A quantum dot of 13 unit cubes in two layers

Layer 1:
A B ·
C D E
F G ·

Layer 2:
· H ·
I J K
L M ·

Layers are stacked along z, with x to the right and y up the page. Bound the lowest eigenvalue λ of the continuum −∇² in the union of A to M, with ψ = 0 on its surface. Where is the coarse lower bound's slack?

Bounds are rounded outwards (lower ones down, upper ones up). Gaps come from the printed bounds.

Enlarging the dot lowers λ, so the enclosing 3×3×2 box gives λ ≥ π²(1/9 + 1/9 + 1/4) ≥ 4.660. The ball of the same volume 13, with a radius just under 1.4587, lies lower too (Faber–Krahn), so λ ≥ π²/1.4587² ≥ 4.638. Along a wall-to-wall chord of length ℓ, the kinetic energy is at least π²/ℓ² per unit probability. Summed over the axis-parallel chords through a point, 1/ℓ² is 1/9 + 1/9 + 1/4 = 17/36 in C, D and J; 1/9 + 1/4 + 1/4 = 11/18 in B, F, G, I and M; 1/4 + 1/4 + 1/4 = 3/4 in L; 1/9 + 1/4 + 1 = 49/36 in A, E, H and K. So λ ≥ 17π²/36 ≥ 4.660.

A plane section, which costs at least its own lowest level (certified separately), can replace two of the chords. Each cube then pays for its section and for the chord normal to it.

normal | sections and their lower bounds | a cheapest cube | λ ≥
x | BDGHJM 3.56; ACFIL 4.69; EK 12.33 | D: 3.56 + π²/9 | 4.65
y | CDEIJK 3.56; FGLM 4.93; ABH 9.58 | C: 3.56 + π²/9 | 4.65
z | ABCDEFG 3.26; HIJKLM 4.31 | B: 3.26 + π²/4 | 5.72

The inscribed 2×2×2 box CDFGIJLM gives λ ≤ 3π²/4 ≤ 7.403. A better trial state mixes the normalized ground states of four boxes, each extended by zero: u₁ on CDFGIJLM (2×2×2, level 7.403), u₂ on ABCDFG (2×3×1, level 13.44), u₃ on BDGHJM (1×3×2, level 13.44) and u₄ on CDEIJK (3×1×2, level 13.44). Where they overlap, (∫uᵢuⱼ, ∫∇uᵢ·∇uⱼ) is (0.486, 2.94) for u₁u₂, u₁u₃ and u₁u₄; (0.360, 2.18) for u₂u₃; (0.348, 1.63) for u₂u₄; (0.512, 2.40) for u₃u₄. These are rounded to the safe side, and ψ = 20u₁ + 2u₂ + 3u₃ + 3u₄ has ∫ψ² ≥ 595.232 and ∫|∇ψ|² ≤ 4286.6, so λ ≤ 7.202.

Hersch's method gives each shared face its own number p, and adds p∫ψ² over that face to the energy on one side and −p∫ψ² on the other, which changes nothing in total. Each cube then separates into intervals with these Robin coefficients at their ends (∞ at walls), and λ is at least the lowest cube's level. The table gives each interval's two coefficients and its ground state, with rounded constants and coordinates measured within the cube, and adds up the exact levels, each rounded down.

cube | x ends: ground state | y | z | level ≥
A | (∞, −1.2): sinh(0.790x) | (−1.8, ∞): sinh(1.68(1−y)) | (∞, ∞): sin(πz) | −0.63 − 2.82 + 9.86 = 6.41
B | (1.2, ∞): sin(2.09(1−x)) | (−1.6, ∞): sinh(1.43(1−y)) | (∞, 0.8): sin(1.96z) | 4.37 − 2.04 + 3.83 = 6.16
C | (∞, −0.3): sin(1.35x) | (0.2, 1.8): sin(1.17(1−y) + 0.57) | (∞, 0.3): sin(1.74z) | 1.82 + 1.35 + 3.03 = 6.20
D | (0.3, 2.5): sin(1.31(1−x) + 0.48) | (0.7, 1.6): cos(1.35y − 0.48) | (∞, 0.1): sin(1.63z) | 1.72 + 1.81 + 2.66 = 6.19
E | (−2.5, ∞): sinh(2.46(1−x)) | (∞, ∞): sin(πy) | (∞, 0): sin(πz/2) | −6.08 + 9.86 + 2.46 = 6.24
F | (∞, −0.3): sin(1.35x) | (∞, −0.2): sin(1.43y) | (∞, 0): sin(πz/2) | 1.82 + 2.05 + 2.46 = 6.33
G | (0.3, ∞): sin(1.74(1−x)) | (∞, −0.7): sin(0.921y) | (∞, 0): sin(πz/2) | 3.03 + 0.84 + 2.46 = 6.33
H | (∞, ∞): sin(πx) | (−2.1, ∞): sinh(2.03(1−y)) | (−0.8, ∞): sin(0.759(1−z)) | 9.86 − 4.12 + 0.57 = 6.31
I | (∞, −0.5): sin(1.17x) | (0.3, ∞): sin(1.74(1−y)) | (−0.3, ∞): sin(1.35(1−z)) | 1.35 + 3.03 + 1.82 = 6.20
J | (0.5, 2.5): sin(1.40(1−x) + 0.51) | (0.6, 2.1): sin(1.39(1−y) + 0.59) | (−0.1, ∞): sin(1.50(1−z)) | 1.96 + 1.93 + 2.26 = 6.15
K | (−2.5, ∞): sinh(2.46(1−x)) | (∞, ∞): sin(πy) | (0, ∞): cos(πz/2) | −6.08 + 9.86 + 2.46 = 6.24
L | (∞, −0.2): sin(1.43x) | (∞, −0.3): sin(1.35y) | (0, ∞): cos(πz/2) | 2.05 + 1.82 + 2.46 = 6.33
M | (0.2, ∞): sin(1.69(1−x)) | (∞, −0.6): sin(1.05y) | (0, ∞): cos(πz/2) | 2.85 + 1.10 + 2.46 = 6.41

Hence λ ≥ 6.15, set by J, which beats the planes' 5.72. Subdividing tightens this. Each row below uses the optimal p on its grid for the lower bound, and Rayleigh–Ritz with piecewise triquadratic functions for the upper one. Graded parts grow as 1:3:5 from both ends.

parts per side | numbers p | functions | lower | upper | gap/upper | time
1 | 20 | 43 | 6.25 | 6.71 | 6.9% | 10 ms
2 equal | 236 | 559 | 6.34 | 6.63 | 4.4% | 50 ms
4 equal | 2192 | 5503 | 6.45 | 6.60 | 2.3% | 0.9 s
4 graded | 2192 | 5503 | 6.494 | 6.585 | 1.4% | 0.7 s
6 graded | 7740 | 19823 | 6.532 | 6.579 | 0.71% | 6.8 s

With undivided cubes, the best p makes all 13 levels equal, and their Lagrange multipliers act as probabilities. On the best trial state the 13 inequalities have a total slack of 6.579 − 6.25 ≈ 0.33. The shares, uncertified, are:

cube | multiplier | trial probability | slack
D | 21.9% | 20.9% | 24.6%
J | 20.0% | 18.4% | 33.3%
C | 11.9% | 12.5% | 14.7%
I | 9.2% | 10.0% | 5.4%
G | 7.8% | 9.1% | 2.4%
M | 7.9% | 8.9% | 2.5%
F | 6.5% | 7.7% | 0.2%
L | 6.7% | 7.4% | 0.3%
B | 3.0% | 1.9% | 6.8%
H | 1.6% | 1.0% | 3.2%
E | 1.2% | 0.8% | 1.7%
K | 1.2% | 0.8% | 1.6%
A | 1.1% | 0.6% | 3.3%